Rydberg blockade on a 47-site patch of the maple-leaf lattice, at detuning Δ = 2

47 atoms sit on a triangular grid of spacing 1 (dots are empty):
 .   .   .   .   .   .   .   .   1   .
   .   .   .   .   .   .   2   3   .   .
 .   .   .   .   4   5   .   6   7   .
   .   8   9  10  11  12   .  13  14  15
 .   .  16  17   .  18  19  20   .  21
   .   .  22  23  24  25  26  27   .   .
28  29  30  31  32  33   .  34  35   .
   .   .   .   .  36  37  38  39  40  41
 .   .   .   .  42  43  44  45   .   .
   .   .   .  46   .   .  47   .   .   .
A radius of 1.9 blockades 159 pairs. No such pair may be doubly excited. In units of half the Rabi frequency, H = −Σ σˣᵢ − Δk on the allowed configurations, where k counts excited atoms and Δ = 2. Bound the lowest energy E₀.

Bounds, including those on Hψ/ψ, ⟨k⟩ and the cliques' levels, are rounded outwards (lower ones down, upper ones up). Widths come from the printed bounds.

Keeping the blockade only inside the cliques {1,2,3,7}, {4,5,10,11}, {6,12}, {8,9,16,17}, {13,19,20,27}, {14,15,21}, {18,25,26,33}, {22,29,30}, {23,24,31,32}, {28}, {34,35,39,40}, {36,37,42,43}, {38,44,45,47}, {41}, {46} enlarges the space, which can only lower the energy. Each clique is then a superatom whose drive grows as √size, with lowest level −(2 + √(4 + 4×4))/2 > −3.237, −(2 + √(4 + 4×3))/2 = −3, −(2 + √(4 + 4×2))/2 > −2.733 and −(2 + √(4 + 4×1))/2 > −2.415, so E₀ ≥ −9×3.237 − 2×3 − 2.733 − 3×2.415 = −45.111. Keeping it inside the larger parts {1…23} and {24…47}, with 3350 and 6515 states, certified diagonalization gives E₀ ≥ −18.280 − 21.798 = −40.078.

Off-diagonal elements are ≤ 0, so E₀ ≥ min Hψ/ψ for any ψ > 0 (Barta). The N(k) configurations with k excitations leave at most F(k) atoms free to be excited. Take ψ = 0.94ᵏ. Then Hψ/ψ (last column) is lowest for an excited set that leaves the most free:
k | N | F | −k/0.94 − 2k − 0.94F ≥
0 | 1 | 47 | −44.18
1 | 47 | 45 | −45.37
2 | 922 | 42 | −45.61
3 | 9951 | 39 | −45.86
4 | 65,629 | 35 | −45.16
5 | 278,143 | 32 | −45.4
6 | 776,169 | 28 | −44.71
7 | 1,437,167 | 25 | −44.95
8 | 1,754,317 | 21 | −44.26
9 | 1,382,061 | 17 | −43.56
10 | 676,338 | 14 | −43.8
11 | 194,275 | 10 | −43.11
12 | 30,652 | 8 | −44.29
13 | 2548 | 4 | −43.59
14 | 115 | 2 | −44.78
15 | 4 | 0 | −45.96
So this ψ gives E₀ ≥ −45.96. From above, ψ = 5.9ᵏ weights the rows by N×34.81ᵏ, mostly k = 11 (1.3%), k = 12 (7.1%), k = 13 (20.5%), k = 14 (32.1%) and k = 15 (38.9%). The unrounded weights give ⟨k⟩ ≥ 13.999, so E₀ ≤ −(2 + 2/5.9)⟨k⟩ ≤ −32.74.

Now let ψ be any function of k. Barta gives E₀ ≥ −43.79 if every ratio r(k) = ψ(k+1)/ψ(k) has F(k)r(k) ≤ 43.79 − 2k − k/r(k−1). Rounding each down:
  r(0) = 43.79/47 → 0.9317
  r(1) = (43.79 − 2 − 1/0.9317)/45 → 0.9048
  r(2) = (43.79 − 4 − 2/0.9048)/42 → 0.8947
  r(3) = (43.79 − 6 − 3/0.8947)/39 → 0.8829
  then 0.8931, 0.8809, 0.892, 0.8776, 0.8892, 0.9216, 0.9242, 0.9887, 0.9566, 1.05, 1.2283
and finally 43.79 − 30 − 15/1.2283 ≈ 1.6 ≥ 0. This is a tridiagonal eigenproblem with squared off-diagonals (k+1)F(k) = 47, 90, 126, 156, 175, 192, 196, 200, 189, 170, 154, 120, 104, 56, 30. Rayleigh's upper bound replaces F(k) by its mean (k+1)N(k+1)/N(k), giving 47, 78.5, 97.1, 106, 106, 100, 90.7, 78.1, 63.8, 48.9, 34.8, 22.7, 14.0, 8.85, 7.83.

Barta's and Rayleigh's bounds, each optimized separately, with parameters counted after symmetry and widths relative to the 2.86 that driving provably gains below −30:
  ψ(k), from the two tridiagonal eigenvalues (15 parameters): [−43.79, −32.86], 382%
The larger parts do better from below, and narrow that to [−40.078, −32.86], 252%.

Elsewhere ψ(k) gives [−10.28, −8.77] at Δ = −4, [−26.26, −18.84] at Δ = 0 and [−301.50, −300.38] at Δ = 20. For large Δ the ends approach −15Δ − 30/Δ and −15Δ − 7.83/Δ.